# Aronszajn's intermediate Hamiltonians, which keep a few squares of a positive perturbation: one O–F σ bond and two lone pairs of oxygen difluoride

Oxygen difluoride (F₂O, SMILES FOF, with its heavy atoms numbered from the left). It lies in the yz plane. Bond lengths in Å: F1–O 1.37. We keep 6 electrons in 4 localized RHF/cc-pVDZ orbitals, and freeze the other 20. Filled in the mean field: 1 = σ(F1–O), 2 = p(F1), 3 = px(F1). Empty: 4 = σ*(F1–O). The exchange integrals (pq|pq) listed below are rounded up, to keep the repulsion positive.

H = Σ h_pq E_pq + ½ Σ (pq|rs) (E_pq E_rs − δ_qr E_ps), where E_pq = a†_p↑ a_q↑ + a†_p↓ a_q↓. It is defined by these rounded integrals, in units of 5 millihartree, with h_pq = h_qp and (pq|rs) = (qp|rs) = (rs|pq). Any others are zero.
h11 = −897, h22 = −908, h33 = −913, h44 = −688, h14 = −174, h24 = 4
(11|11) = 163, (11|22) = 133, (11|33) = 134, (11|44) = 148, (22|22) = 182, (22|33) = 165, (22|44) = 124, (33|33) = 186, (33|44) = 124, (44|44) = 147
(12|12) = 8, (13|13) = 8, (14|14) = 49, (23|23) = 10, (24|24) = 6, (34|34) = 6
(11|14) = 9, (22|14) = 44, (22|24) = −1, (33|14) = 45, (33|24) = −1
(12|24) = 6, (13|34) = 6, (14|24) = −1

Proved bounds are rounded outwards, and the gaps between them come from the printed numbers. Means, estimates and other approximate numbers below are rounded one at a time, so a list of them can miss its exact total in the last digit, and one that shows as zero may just be small.

Let E be the lowest energy of 6 electrons in a singlet. The plan is to write H = B + V, where B's spectrum is known and V is positive, and then to keep just enough of V. We use the whole space to decide what to keep. But the proof needs V's action on only a few states, so it also works when there are infinitely many, provided that B has only finitely many levels, and no continuum, below E. Write n1 = E_11, T12 = E_12 + E_21 and so on.

## A trial state

H is small enough to diagonalize numerically, so we use the ground state and its energy to choose a short trial state, allowing up to nine configurations and 30 determinants in all. For an upper bound, mix these configurations, where |↑22↓⟩ means a†_1↑ a†_2↑ a†_2↓ a†_3↑ a†_3↓ a†_4↓ acting on the vacuum, and so on:
φ1 = |2220⟩
φ2 = |0222⟩
φ3 = |2022⟩
φ4 = |2202⟩
φ5 = |↑22↓⟩ − |↓22↑⟩
The determinant |2220⟩ has the energy −2·897 − 2·908 − 2·913 + 163 + 182 + 186 + 4·133 + 4·134 + 4·165 − 2·8 − 2·8 − 2·10 = −3229. By the Slater–Condon rules, the lower triangle of ⟨φi|H + 3229|φj⟩ is
φ1: 0
φ2: 49, 334
φ3: 6, 8, 227
φ4: 6, 8, 10, 229
φ5: 2, −16, −12, −12, 418
Take ψ = 100 φ1 − 14 φ2 − 2 φ3 − 2 φ4 − φ5. Then ⟨ψ|H + 3229|ψ⟩ = −74262 and ⟨ψ|ψ⟩ = 10206, so E ≤ −3229 − 74262/10206 ≤ −3236.27.

## Choosing the solvable part

Taking V to be the whole repulsion would leave a lowest energy of about −5633, which is far too low. So put only the repulsion of the density's fluctuation into V. That is ½ Σ (pq|rs) δE_pq δE_rs, with each δE measured from its mean in φ1, and an exact Cholesky factorization shows that it is a sum of squares. What it leaves of H is
−2790 − 151 n1 − 51 n2 − 48 n3 + 0.5 T12 + 11.5 T14 + 0.5 T24
Squaring a_p ± a_q and its adjoint bounds each ±T_pq by n_p + n_q, by 4 − n_p − n_q, and so by 2. Use the first if φ1 has fewer than two electrons in p and q, the second if it has more, and otherwise 2. Putting those squares into V too leaves
B = −2816 − 150.5 n1 − 50.5 n2 − 48 n3

From here on, measure energies from −3229, so that the upper bound from ψ is −7.27. With the occupations written in a row, the lowest of B's 10 singlet levels are
−85 for 2220, −37 for 2211, −34.5 for 2121, 11 for 2202, 13.5 for 2112, 16 for 2022
Each square that we keep will have rank one, so adding it to B can lift only one level past a given energy. So a tight bound needs a square for each level of B below E. If no level lies between E and the energy of ψ, that is three squares.

## Keeping one square

Since V = H − B is positive, the Cauchy–Schwarz inequality gives V ≥ V|ψ⟩⟨ψ|V/⟨ψ|V|ψ⟩. More generally, for several states u,
V ≥ Σ V|u_j⟩ (S⁻¹)_jk ⟨u_k|V, with S_jk = ⟨u_j|V|u_k⟩,
because the difference is (1 − R)† V (1 − R), for R = Σ |u_j⟩ (S⁻¹)_jk ⟨u_k|V. Call B plus the right-hand side H′. It acts on each u just as H does, so it is best to start with a good trial state.
For the normalized ψ, V has a mean of about 71.8, and Vψ has a length of about 83.5, with 85% of its weight on 2220 and 15% on 0222, leaving out any smaller parts.

The lowest levels of H′ are now about −37.00, −34.54 and −7.23. In its lowest state, the part of V that has been left out has a mean of about 115.00.

## The second square

Let w be the lowest state of H′, normalized, and V′ the part of V that is left out. Adding a state χ to the u raises the energy of w by ⟨χ|V′|w⟩²/⟨χ|V′|χ⟩, but the lowest level can't rise past the present second one. For each new square, we evaluate that formula for every configuration of up to six determinants that the u don't already span. The leading candidates are those in the top three, either by that formula or by their weight in w. Here are the leading candidates out of 10 configurations, with computed values.

|2220⟩: weight 0.000 in w, raises its energy by 0.00, new lowest level −37.00
|22↑↓⟩ − |22↓↑⟩: weight 1.000 in w, raises its energy by 115.00, new lowest level −34.54
|2202⟩: weight 0.000 in w, raises its energy by 0.00, new lowest level −37.00
|2↑↓2⟩ − |2↓↑2⟩: weight 0.000 in w, raises its energy by 0.02, new lowest level −37.00
|↑2↓2⟩ − |↓2↑2⟩: weight 0.000 in w, raises its energy by 18.45, new lowest level −34.54

Take χ1 = |22↑↓⟩ − |22↓↑⟩. For the normalized χ1, V has a mean of about 115.0, and Vχ1 has a length of about 125.4, with 84% of its weight on 2211 and 16% on 1212, leaving out any smaller parts.

The lowest levels of H′ are now about −34.54, −7.23 and 11.01. In its lowest state, the part of V that has been left out has a mean of about 113.21.

## The third square

|2220⟩: weight 0.003 in w, raises its energy by 0.00, new lowest level −34.54
|2↑2↓⟩ − |2↓2↑⟩: weight 0.997 in w, raises its energy by 113.21, new lowest level −7.31
|2022⟩: weight 0.000 in w, raises its energy by 0.03, new lowest level −34.54
|↑↓22⟩ − |↓↑22⟩: weight 0.000 in w, raises its energy by 18.02, new lowest level −25.27
|0222⟩: weight 0.000 in w, raises its energy by 0.01, new lowest level −34.54

Take χ2 = |2↑2↓⟩ − |2↓2↑⟩. For the normalized χ2, V has a mean of about 113.5, and Vχ2 has a length of about 123.7, with 84% of its weight on 2121 and 16% on 1122, leaving out any smaller parts.

The lowest levels of H′ are now about −7.31, 11.01 and 13.47. In its lowest state, the part of V that has been left out has a mean of about 0.01.
The lowest level is now within about 12% of the upper bound, which is our rule for stopping.

## Proving the bound

Completing squares in two different orders shows that the number of levels of H′ below L is the number of levels of B below L, less the number of negative eigenvalues of the Weinstein–Aronszajn matrix
W_jk = S_jk + ⟨u_j|V (B − L)⁻¹ V|u_k⟩.
Take L = −7.31, which has three levels of B below it. With the states as written, and not normalized, the lower triangle of W is about
ψ: −868.6
χ1: 0, −619.1
χ2: −750.2, 0, −680.9
Gaussian elimination in exact arithmetic, on the unrounded matrix, gives pivots of about −869, −619 and −33, of which three are negative. So H′ has no level below L, and E ≥ −3229 − 7.31 = −3236.31.

## Result

So −3236.31 ≤ E ≤ −3236.27 is proved for this Hamiltonian. The window is 0.04 wide (about 0.20 millihartree), against the 7.27 by which the upper bound lies below the mean-field determinant. Diagonalizing in floating point gives E ≈ −3236.30, which isn't part of the proof.

# The same method for 4 electrons in 4 orbitals of cyanoacetylene with its C1–C2–C3 angle at 85°

Cyanoacetylene (C₃HN, SMILES C#CC#N, with its heavy atoms numbered from the left), with its C1–C2–C3 angle set to 85°. It lies in the xy plane. Bond lengths in Å: C1–C2 1.20. We keep 4 electrons in 4 localized RHF/6-31G orbitals, and freeze the other 22. Filled in the mean field: 1 = πz(C1–C2), 2 = sp(C2). Empty: 3 = π*(C1–C2), 4 = πz*(C1–C2). The exchange integrals (pq|pq) listed below are rounded up, to keep the repulsion positive.

H = Σ h_pq E_pq + ½ Σ (pq|rs) (E_pq E_rs − δ_qr E_ps), where E_pq = a†_p↑ a_q↑ + a†_p↓ a_q↓. It is defined by these rounded integrals, in units of 10 millihartree, with h_pq = h_qp and (pq|rs) = (qp|rs) = (rs|pq). Any others are zero.
h11 = −173, h22 = −179, h33 = −141, h44 = −145, h14 = 14, h23 = 3
(11|11) = 48, (11|22) = 39, (11|33) = 45, (11|44) = 47, (22|22) = 54, (22|33) = 39, (22|44) = 46, (33|33) = 54, (33|44) = 44, (44|44) = 52
(12|12) = 3, (13|13) = 2, (14|14) = 14, (23|23) = 8, (24|24) = 6, (34|34) = 2
(11|14) = 2, (11|23) = 2, (22|14) = −9, (22|23) = −8, (33|14) = 6, (33|23) = 6, (44|14) = −4, (44|23) = −2
(12|24) = −3, (12|34) = 1, (13|24) = 1, (13|34) = 1, (14|23) = 7, (24|34) = −1

Let E be the lowest energy of 4 electrons in a singlet.

## A trial state

H is small enough to diagonalize numerically, so we use the ground state and its energy to choose a short trial state, allowing up to nine configurations and 30 determinants in all. For an upper bound, mix these configurations, where |2↑↓0⟩ means a†_1↑ a†_1↓ a†_2↑ a†_3↓ acting on the vacuum, and so on:
φ1 = |2200⟩
φ2 = |0202⟩
φ3 = |↑↑↓↓⟩ − 2|↑↓↑↓⟩ + |↑↓↓↑⟩ + |↓↑↑↓⟩ − 2|↓↑↓↑⟩ + |↓↓↑↑⟩
φ4 = |2020⟩
φ5 = |2↑↓0⟩ − |2↓↑0⟩
φ6 = |↑20↓⟩ − |↓20↑⟩
φ7 = |2002⟩
φ8 = |0022⟩
φ9 = |↑02↓⟩ − |↓02↑⟩
The determinant |2200⟩ has the energy −2·173 − 2·179 + 48 + 54 + 4·39 − 2·3 = −452. By the Slater–Condon rules, the lower triangle of ⟨φi|H + 452|φj⟩ is
φ1: 0
φ2: 14, 82
φ3: 42, 36, 954
φ4: 8, 0, 36, 102
φ5: −2, 0, 96, 26, 88
φ6: 2, −10, −30, 0, 26, 104
φ7: 6, 3, −6, 2, −2, 6, 76
φ8: 0, 8, 42, 14, 0, 0, 2, 158
φ9: 0, 0, 60, 54, 26, 16, −2, 42, 282
Take ψ = 200 φ1 − 30 φ2 − 9 φ3 − 19 φ4 + 20 φ5 − 13 φ6 − 12 φ7 + 5 φ8 + 4 φ9. Then ⟨ψ|H + 452|ψ⟩ = −238662 and ⟨ψ|ψ⟩ = 43572, so E ≤ −452 − 238662/43572 ≤ −457.47.

## Choosing the solvable part

Taking V to be the whole repulsion would leave a lowest energy of about −716, which is far too low. So put only the repulsion of the density's fluctuation into V. That is ½ Σ (pq|rs) δE_pq δE_rs, with each δE measured from its mean in φ1, and an exact Cholesky factorization shows that it is a sum of squares. What it leaves of H is
−360 − 32.5 n1 − 28.5 n2 − 6 n3 + 4 n4 + 2 T14 − 7.5 T23
Squaring a_p ± a_q and its adjoint bounds each ±T_pq by n_p + n_q, by 4 − n_p − n_q, and so by 2. Use the first if φ1 has fewer than two electrons in p and q, the second if it has more, and otherwise 2. Putting those squares into V too leaves
B = −379 − 32.5 n1 − 28.5 n2 − 6 n3 + 4 n4

From here on, measure energies from −452, so that the upper bound from ψ is −5.47. With the occupations written in a row, the lowest of B's 20 singlet levels are
−49 for 2200, −26.5 for 2110, −22.5 for 1210, −16.5 for 2101, −12.5 for 1201, −4 for 2020, 0 for 1120, 4 for 0220
Each square that we keep will have rank one, so adding it to B can lift only one level past a given energy. So a tight bound needs a square for each level of B below E. If no level lies between E and the energy of ψ, that is five squares.

## Keeping one square

For the normalized ψ, V has a mean of about 39.3, and Vψ has a length of about 42.3, with 97% of its weight on 2200, leaving out any smaller parts.

The lowest levels of H′ are now about −26.72, −22.50 and −16.50. In its lowest state, the part of V that has been left out has a mean of about 70.42.

## The second square

Here are the leading candidates out of 20 configurations, with computed values.

|2200⟩: weight 0.020 in w, raises its energy by 5.29, new lowest level −24.86
|2↑↓0⟩ − |2↓↑0⟩: weight 0.980 in w, raises its energy by 70.36, new lowest level −22.50
|↑↓↑↓⟩ − |↑↓↓↑⟩ − |↓↑↑↓⟩ + |↓↑↓↑⟩: weight 0.000 in w, raises its energy by 3.25, new lowest level −25.52
2|↑↑↓↓⟩ − |↑↓↑↓⟩ − |↑↓↓↑⟩ − |↓↑↑↓⟩ − |↓↑↓↑⟩ + 2|↓↓↑↑⟩: weight 0.000 in w, raises its energy by 2.62, new lowest level −25.93

Take χ1 = |2↑↓0⟩ − |2↓↑0⟩. For the normalized χ1, V has a mean of about 70.5, and Vχ1 has a length of about 79.1, with 79% of its weight on 2110, 6.6% on 1111, 5.4% on 2020 and 3.1% on 0112, leaving out any smaller parts.

The lowest levels of H′ are now about −22.50, −16.50 and −13.32. In its lowest state, the part of V that has been left out has a mean of about 48.50.

## The third square

|2200⟩: weight 0.000 in w, raises its energy by 0.00, new lowest level −22.50
|2↑0↓⟩ − |2↓0↑⟩: weight 0.000 in w, raises its energy by 0.02, new lowest level −22.50
|↑2↓0⟩ − |↓2↑0⟩: weight 1.000 in w, raises its energy by 48.50, new lowest level −16.50
|↑0↓2⟩ − |↓0↑2⟩: weight 0.000 in w, raises its energy by 0.51, new lowest level −22.28
|02↑↓⟩ − |02↓↑⟩: weight 0.000 in w, raises its energy by 0.72, new lowest level −22.20

Take χ2 = |↑2↓0⟩ − |↓2↑0⟩. For the normalized χ2, V has a mean of about 48.5, and Vχ2 has a length of about 49.7, with 95% of its weight on 1210, leaving out any smaller parts.

The lowest levels of H′ are now about −16.50, −13.32 and −6.20. In its lowest state, the part of V that has been left out has a mean of about 53.45.

## The fourth square

|2↑0↓⟩ − |2↓0↑⟩: weight 0.999 in w, raises its energy by 53.45, new lowest level −13.32
|↑↓20⟩ − |↓↑20⟩: weight 0.000 in w, raises its energy by 0.01, new lowest level −16.50
|↑↓02⟩ − |↓↑02⟩: weight 0.000 in w, raises its energy by 1.63, new lowest level −15.83
|↑0↓2⟩ − |↓0↑2⟩: weight 0.000 in w, raises its energy by 0.37, new lowest level −16.34
|02↑↓⟩ − |02↓↑⟩: weight 0.000 in w, raises its energy by 0.00, new lowest level −16.50

Take χ3 = |2↑0↓⟩ − |2↓0↑⟩. For the normalized χ3, V has a mean of about 53.5, and Vχ3 has a length of about 54.7, with 96% of its weight on 2101 and 2.7% on 1102, leaving out any smaller parts.

The lowest levels of H′ are now about −13.32, −6.20 and −5.84. In its lowest state, the part of V that has been left out has a mean of about 57.54.

## The fifth square

|2200⟩: weight 0.019 in w, raises its energy by 4.67, new lowest level −12.46
|2020⟩: weight 0.011 in w, raises its energy by 0.83, new lowest level −13.26
|↑20↓⟩ − |↓20↑⟩: weight 0.900 in w, raises its energy by 55.78, new lowest level −6.68
|0↑↓2⟩ − |0↓↑2⟩: weight 0.000 in w, raises its energy by 1.71, new lowest level −12.58

Take χ4 = |↑20↓⟩ − |↓20↑⟩. For the normalized χ4, V has a mean of about 64.5, and Vχ4 has a length of about 68.4, with 89% of its weight on 1201, 3.6% on 2110 and 3.6% on 0112, leaving out any smaller parts.

The lowest levels of H′ are now about −6.68, −5.99 and −0.18. In its lowest state, the part of V that has been left out has a mean of about 81.33.

## The sixth square

|2200⟩: weight 0.007 in w, raises its energy by 22.77, new lowest level −6.02
|2020⟩: weight 0.755 in w, raises its energy by 78.88, new lowest level −6.04
|↑↓↑↓⟩ − |↑↓↓↑⟩ − |↓↑↑↓⟩ + |↓↑↓↑⟩: weight 0.015 in w, raises its energy by 1.19, new lowest level −6.43
2|↑↑↓↓⟩ − |↑↓↑↓⟩ − |↑↓↓↑⟩ − |↓↑↑↓⟩ − |↓↑↓↑⟩ + 2|↓↓↑↑⟩: weight 0.019 in w, raises its energy by 4.41, new lowest level −6.08
|↑02↓⟩ − |↓02↑⟩: weight 0.001 in w, raises its energy by 12.33, new lowest level −6.03

Take χ5 = |2020⟩, which raises the energy of w the most, since we choose by that while the second level is below the upper bound. For the normalized χ5, V has a mean of about 106.0, and Vχ5 has a length of about 116.1, with 83% of its weight on 2020, 11% on 1021 and 2.5% on 2110, leaving out any smaller parts.

The lowest levels of H′ are now about −6.04, −0.18 and 3.55. In its lowest state, the part of V that has been left out has a mean of about 2.30.
The lowest level is now within about 12% of the upper bound, which is our rule for stopping.

## Proving the bound

Take L = −6.04, which has five levels of B below it. With the states as written, and not normalized, the lower triangle of W is about
ψ: −535
χ1: 528, 2.39
χ2: 0, 0, −178
χ3: 0, 0, −13.5, −430
χ4: 376, −328, 0, 0, −1155
χ5: 701, 1328, 0, 0, −11.6, 5648
Gaussian elimination in exact arithmetic, on the unrounded matrix, gives pivots of about −535, 525, −178, −429, −894 and −1106, of which five are negative. So H′ has no level below L, and E ≥ −452 − 6.04 = −458.04.

## Result

So −458.04 ≤ E ≤ −457.47 is proved for this Hamiltonian. The window is 0.57 wide (about 5.7 millihartree), against the 5.47 by which the upper bound lies below the mean-field determinant. Diagonalizing in floating point gives E ≈ −457.59, which isn't part of the proof.

# The same method for 4 electrons in 4 orbitals of cyanoacetylene with its C1–C2–C3 angle at 105°

Cyanoacetylene (C₃HN, SMILES C#CC#N, with its heavy atoms numbered from the left), with its C1–C2–C3 angle set to 105°. It lies in the xy plane. Bond lengths in Å: C1–C2 1.20. We keep 4 electrons in 4 localized RHF/6-31G orbitals, and freeze the other 22. Filled in the mean field: 1 = πz(C1–C2), 2 = p(C1) + sp(C2). Empty: 3 = π*(C1–C2), 4 = πz*(C1–C2). The exchange integrals (pq|pq) listed below are rounded up, to keep the repulsion positive.

H = Σ h_pq E_pq + ½ Σ (pq|rs) (E_pq E_rs − δ_qr E_ps), where E_pq = a†_p↑ a_q↑ + a†_p↓ a_q↓. It is defined by these rounded integrals, in units of 10 millihartree, with h_pq = h_qp and (pq|rs) = (qp|rs) = (rs|pq). Any others are zero.
h11 = −176, h22 = −178, h33 = −149, h44 = −143, h14 = 9, h23 = 2
(11|11) = 47, (11|22) = 41, (11|33) = 45, (11|44) = 48, (22|22) = 50, (22|33) = 44, (22|44) = 45, (33|33) = 53, (33|44) = 46, (44|44) = 52
(12|12) = 3, (13|13) = 2, (14|14) = 14, (23|23) = 13, (24|24) = 4, (34|34) = 3
(11|14) = 2, (11|23) = 2, (22|14) = −6, (22|23) = −7, (33|14) = 4, (33|23) = 5, (44|14) = −3, (44|23) = −2
(12|24) = −2, (12|34) = 2, (13|24) = 2, (13|34) = 1, (14|23) = 10, (24|34) = −1

Let E be the lowest energy of 4 electrons in a singlet.

## A trial state

H is small enough to diagonalize numerically, so we use the ground state and its energy to choose a short trial state, allowing up to nine configurations and 30 determinants in all. For an upper bound, mix these configurations, where |2↑↓0⟩ means a†_1↑ a†_1↓ a†_2↑ a†_3↓ acting on the vacuum, and so on:
φ1 = |2200⟩
φ2 = |↑↑↓↓⟩ − 2|↑↓↑↓⟩ + |↑↓↓↑⟩ + |↓↑↑↓⟩ − 2|↓↑↓↑⟩ + |↓↓↑↑⟩
φ3 = |0202⟩
φ4 = |2020⟩
φ5 = |2↑↓0⟩ − |2↓↑0⟩
φ6 = |↑20↓⟩ − |↓20↑⟩
φ7 = |0022⟩
φ8 = |2002⟩
φ9 = |↑02↓⟩ − |↓02↑⟩
The determinant |2200⟩ has the energy −2·176 − 2·178 + 47 + 50 + 4·41 − 2·3 = −453. By the Slater–Condon rules, the lower triangle of ⟨φi|H + 453|φj⟩ is
φ1: 0
φ2: 60, 1038
φ3: 14, 48, 85
φ4: 13, 48, 0, 79
φ5: −2, 66, 0, 22, 90
φ6: 2, −30, −8, 0, 36, 110
φ7: 0, 60, 13, 14, 0, 0, 152
φ8: 4, −12, 3, 3, −2, 4, 2, 78
φ9: 0, 48, 0, 36, 36, 26, 26, −2, 256
Take ψ = 100 φ1 − 5 φ2 − 13 φ3 − 16 φ4 + 10 φ5 − 7 φ6 + 4 φ7 − 4 φ8 + 2 φ9. Then ⟨ψ|H + 453|ψ⟩ = −83795 and ⟨ψ|ψ⟩ = 11063, so E ≤ −453 − 83795/11063 ≤ −460.57.

## Choosing the solvable part

Taking V to be the whole repulsion would leave a lowest energy of about −713, which is far too low. So put only the repulsion of the density's fluctuation into V. That is ½ Σ (pq|rs) δE_pq δE_rs, with each δE measured from its mean in φ1, and an exact Cholesky factorization shows that it is a sum of squares. What it leaves of H is
−358 − 33 n1 − 31 n2 − 6.5 n3 + 6.5 n4 + 2 T14 − 6.5 T23
Squaring a_p ± a_q and its adjoint bounds each ±T_pq by n_p + n_q, by 4 − n_p − n_q, and so by 2. Use the first if φ1 has fewer than two electrons in p and q, the second if it has more, and otherwise 2. Putting those squares into V too leaves
B = −375 − 33 n1 − 31 n2 − 6.5 n3 + 6.5 n4

From here on, measure energies from −453, so that the upper bound from ψ is −7.57. With the occupations written in a row, the lowest of B's 20 singlet levels are
−50 for 2200, −25.5 for 2110, −23.5 for 1210, −12.5 for 2101, −10.5 for 1201, −1 for 2020, 1 for 1120, 3 for 0220
Each square that we keep will have rank one, so adding it to B can lift only one level past a given energy. So a tight bound needs a square for each level of B below E. If no level lies between E and the energy of ψ, that is five squares.

## Keeping one square

For the normalized ψ, V has a mean of about 37.2, and Vψ has a length of about 41.3, with 96% of its weight on 2200, leaving out any smaller parts.

The lowest levels of H′ are now about −25.70, −23.50 and −12.50. In its lowest state, the part of V that has been left out has a mean of about 70.42.

## The second square

Here are the leading candidates out of 20 configurations, with computed values.

|2200⟩: weight 0.018 in w, raises its energy by 3.55, new lowest level −24.60
|2↑↓0⟩ − |2↓↑0⟩: weight 0.981 in w, raises its energy by 70.36, new lowest level −23.50
|↑20↓⟩ − |↓20↑⟩: weight 0.000 in w, raises its energy by 4.61, new lowest level −24.89
|0202⟩: weight 0.000 in w, raises its energy by 0.02, new lowest level −25.69

Take χ1 = |2↑↓0⟩ − |2↓↑0⟩. For the normalized χ1, V has a mean of about 70.5, and Vχ1 has a length of about 79.1, with 79% of its weight on 2110, 5.2% on 1201, 5.2% on 1021 and 3.9% on 2020, leaving out any smaller parts.

The lowest levels of H′ are now about −23.50, −12.50 and −11.91. In its lowest state, the part of V that has been left out has a mean of about 46.50.

## The third square

|2200⟩: weight 0.000 in w, raises its energy by 0.00, new lowest level −23.50
|2↑0↓⟩ − |2↓0↑⟩: weight 0.000 in w, raises its energy by 0.08, new lowest level −23.49
|↑2↓0⟩ − |↓2↑0⟩: weight 1.000 in w, raises its energy by 46.50, new lowest level −12.53
|02↑↓⟩ − |02↓↑⟩: weight 0.000 in w, raises its energy by 0.33, new lowest level −23.36
|0↑2↓⟩ − |0↓2↑⟩: weight 0.000 in w, raises its energy by 0.61, new lowest level −23.20

Take χ2 = |↑2↓0⟩ − |↓2↑0⟩. For the normalized χ2, V has a mean of about 46.5, and Vχ2 has a length of about 47.4, with 96% of its weight on 1210 and 1.6% on 0121, leaving out any smaller parts.

The lowest levels of H′ are now about −12.53, −11.91 and −7.88. In its lowest state, the part of V that has been left out has a mean of about 49.24.

## The fourth square

|2↑0↓⟩ − |2↓0↑⟩: weight 0.997 in w, raises its energy by 49.24, new lowest level −11.91
|↑↓20⟩ − |↓↑20⟩: weight 0.000 in w, raises its energy by 0.02, new lowest level −12.52
|↑↓02⟩ − |↓↑02⟩: weight 0.000 in w, raises its energy by 0.73, new lowest level −12.21
|↑0↓2⟩ − |↓0↑2⟩: weight 0.000 in w, raises its energy by 0.62, new lowest level −12.22
|02↑↓⟩ − |02↓↑⟩: weight 0.000 in w, raises its energy by 0.00, new lowest level −12.53

Take χ3 = |2↑0↓⟩ − |2↓0↑⟩. For the normalized χ3, V has a mean of about 49.5, and Vχ3 has a length of about 50.4, with 96% of its weight on 2101, leaving out any smaller parts.

The lowest levels of H′ are now about −11.91, −7.88 and −2.26. In its lowest state, the part of V that has been left out has a mean of about 54.37.

## The fifth square

|2200⟩: weight 0.032 in w, raises its energy by 4.03, new lowest level −11.20
|2020⟩: weight 0.006 in w, raises its energy by 0.40, new lowest level −11.86
|↑20↓⟩ − |↓20↑⟩: weight 0.855 in w, raises its energy by 53.05, new lowest level −7.88
|0↑↓2⟩ − |0↓↑2⟩: weight 0.000 in w, raises its energy by 3.03, new lowest level −10.55

Take χ4 = |↑20↓⟩ − |↓20↑⟩. For the normalized χ4, V has a mean of about 65.5, and Vχ4 has a length of about 72.1, with 83% of its weight on 1201, 6.2% on 2110, 6.2% on 0112 and 3.3% on 1021, leaving out any smaller parts.

The lowest levels of H′ are now about −7.88, −3.07 and 0.90. In its lowest state, the part of V that has been left out has a mean of about 1.17.
The lowest level is now within about 12% of the upper bound, which is our rule for stopping.

## Proving the bound

Take L = −7.89, which has five levels of B below it. With the states as written, and not normalized, the lower triangle of W is about
ψ: −304
χ1: 342, −563
χ2: 0, 0, −181
χ3: 0, 0, −51.5, −960
χ4: 825, −1002, 0, 0, −3169
Gaussian elimination in exact arithmetic, on the unrounded matrix, gives pivots of about −304, −179, −181, −945 and −902, of which five are negative. So H′ has no level below L, and E ≥ −453 − 7.89 = −460.89.

## Result

So −460.89 ≤ E ≤ −460.57 is proved for this Hamiltonian. The window is 0.32 wide (about 3.2 millihartree), against the 7.57 by which the upper bound lies below the mean-field determinant. Diagonalizing in floating point gives E ≈ −460.65, which isn't part of the proof.